Concavity in a coupling for atoms coupled to cavities on the complete bipartite graph of 3 + 4 sites

The bonds ⟨ij⟩ are 1–4, 1–5, 1–6, 1–7, 2–4, 2–5, 2–6, 2–7, 3–4, 3–5, 3–6, 3–7. N bosonic excitations hop by −Σ t(bᵢ†bⱼ + bⱼ†bᵢ). On sites 4, 5, 6 and 7 a two-level atom holds at most one, at energy δ, and elsewhere a cavity holds any number, at energy 0. Bound the lowest eigenvalue E(δ) over the whole range given, and at its midpoint the ground-state mean O of dH/dδ, which is the number of excited atoms.
  (a) N = 3; t = 2; −1 ≤ δ ≤ 3
  (b) N = 3; t = 1; −1 ≤ δ ≤ 3
  (c) N = 3; t = 3; 3 ≤ δ ≤ 5

Bounds are rounded outwards (lower ones down, upper ones up). Percentages come from the rounded numbers as printed.

(a) Use the symmetric wavefunction ψ of the N positions, labelled by the sites' occupations. A hop from a site with n bosons then carries a factor n. No off-diagonal element is positive, so by Perron–Frobenius some ground state is nonnegative and has every symmetry. Up to the site permutations (4 5 6 7), (1 2), (1 3) and (4 5), the amplitudes (with their weights) are ψ₁ on 3000000 (3), ψ₂ on 2100000 (18), ψ₃ on 2001000 (36), ψ₄ on 1110000 (6), ψ₅ on 1101000 (72), ψ₆ on 1001100 (108), ψ₇ on 0001110 (24). The weight w counts the configurations that share an amplitude, times N!/Π nᵢ!. H is symmetric for the squared norm Σ wψ², and ⟨H⟩ = Σ wψ(Hψ)/Σ wψ². On the amplitudes, H acts as
  (Hψ)₁ = −24ψ₃
  (Hψ)₂ = −8ψ₃ − 16ψ₅
  (Hψ)₃ = −2ψ₁ − 4ψ₂ + δψ₃ − 12ψ₆
  (Hψ)₄ = −24ψ₅
  (Hψ)₅ = −4ψ₂ − 2ψ₄ + δψ₅ − 12ψ₆
  (Hψ)₆ = −4ψ₃ − 8ψ₅ + 2δψ₆ − 4ψ₇
  (Hψ)₇ = −18ψ₆ + 3δψ₇

For any positive ψ, the lowest level is a weighted average of the entry-by-entry ratios Hψ/ψ, as the overlap of ψ with that nonnegative ground state shows. So the least ratio is a lower bound (Barta). Barta's bound at the two ends:
  at δ = −1, ψ = (47, 47, 38, 47, 38, 35, 39) gives Hψ = (−912, −912, −740, −912, −740, −682, −747) and E ≥ −682/35 ≥ −19.49
  at δ = 3, ψ = (60, 60, 37, 60, 37, 25, 19) gives Hψ = (−888, −888, −549, −888, −549, −370, −279) and E ≥ −549/37 ≥ −14.84
A minimum of linear functions is concave, so in between E lies above the chord through these bounds: E ≥ −18.3275 + 1.1625δ.

The trial state (14, 14, 10, 14, 10, 8, 7) gives
  E ≤ [−10080 − 60480 − 64800 − 20160 − 129600 − 127872 − 24192 + (3600 + 7200 + 13824 + 3528)δ]/(588 + 3528 + 3600 + 1176 + 7200 + 6912 + 1176) = (−437184 + 28152δ)/24180,
so −17.165 ≤ E(1) ≤ −16.91. The midpoint's ground state is a trial state at both ends, so E(midpoint ± s) ≤ E(midpoint) ± sO. Thus (−14.84 + 16.91)/2 ≤ O ≤ (−16.91 + 19.49)/2, or 1.035 ≤ O ≤ 1.290. Numerically (uncertified) E(1) ≈ −16.920 and O ≈ 1.150, so the range is 22% of |O|.

(b) Now
  (Hψ)₁ = −12ψ₃
  (Hψ)₂ = −4ψ₃ − 8ψ₅
  (Hψ)₃ = −ψ₁ − 2ψ₂ + δψ₃ − 6ψ₆
  (Hψ)₄ = −12ψ₅
  (Hψ)₅ = −2ψ₂ − ψ₄ + δψ₅ − 6ψ₆
  (Hψ)₆ = −2ψ₃ − 4ψ₅ + 2δψ₆ − 2ψ₇
  (Hψ)₇ = −9ψ₆ + 3δψ₇

Barta's bound at the two ends:
  at δ = −1, ψ = (54, 54, 47, 54, 47, 47, 57) gives Hψ = (−564, −564, −491, −564, −491, −490, −594) and E ≥ −491/47 ≥ −10.45
  at δ = 3, ψ = (35, 35, 18, 35, 18, 10, 6) gives Hψ = (−216, −216, −111, −216, −111, −60, −36) and E ≥ −216/35 ≥ −6.18
The chord gives E ≥ −9.3825 + 1.0675δ.

The trial state (12, 12, 8, 12, 8, 6, 5) gives
  E ≤ [−3456 − 20736 − 20736 − 6912 − 41472 − 37584 − 6480 + (2304 + 4608 + 7776 + 1800)δ]/(432 + 2592 + 2304 + 864 + 4608 + 3888 + 600) = (−137376 + 16488δ)/15288,
so −8.315 ≤ E(1) ≤ −7.9. The ends then give (−6.18 + 7.9)/2 ≤ O ≤ (−7.9 + 10.45)/2, or 0.860 ≤ O ≤ 1.275. Numerically E(1) ≈ −7.910 and O ≈ 1.051, so the range is 39% of |O|.

(c) Now
  (Hψ)₁ = −36ψ₃
  (Hψ)₂ = −12ψ₃ − 24ψ₅
  (Hψ)₃ = −3ψ₁ − 6ψ₂ + δψ₃ − 18ψ₆
  (Hψ)₄ = −36ψ₅
  (Hψ)₅ = −6ψ₂ − 3ψ₄ + δψ₅ − 18ψ₆
  (Hψ)₆ = −6ψ₃ − 12ψ₅ + 2δψ₆ − 6ψ₇
  (Hψ)₇ = −27ψ₆ + 3δψ₇

Barta's bound at the two ends:
  at δ = 3, ψ = (50, 50, 33, 50, 33, 24, 20) gives Hψ = (−1188, −1188, −783, −1188, −783, −570, −468) and E ≥ −23.76
  at δ = 5, ψ = (58, 58, 35, 58, 35, 23, 17) gives Hψ = (−1260, −1260, −761, −1260, −761, −502, −366) and E ≥ −502/23 ≥ −21.83
The chord gives E ≥ −26.655 + 0.965δ.

The trial state (11, 11, 7, 11, 7, 5, 4) gives
  E ≤ [−8316 − 49896 − 47628 − 16632 − 95256 − 81000 − 12960 + (1764 + 3528 + 5400 + 1152)δ]/(363 + 2178 + 1764 + 726 + 3528 + 2700 + 384) = (−311688 + 11844δ)/11643,
so −22.795 ≤ E(4) ≤ −22.7. The ends then give (−21.83 + 22.7) ≤ O ≤ (−22.7 + 23.76), or 0.870 ≤ O ≤ 1.060. Numerically E(4) ≈ −22.709 and O ≈ 0.990, so the range is 19% of |O|.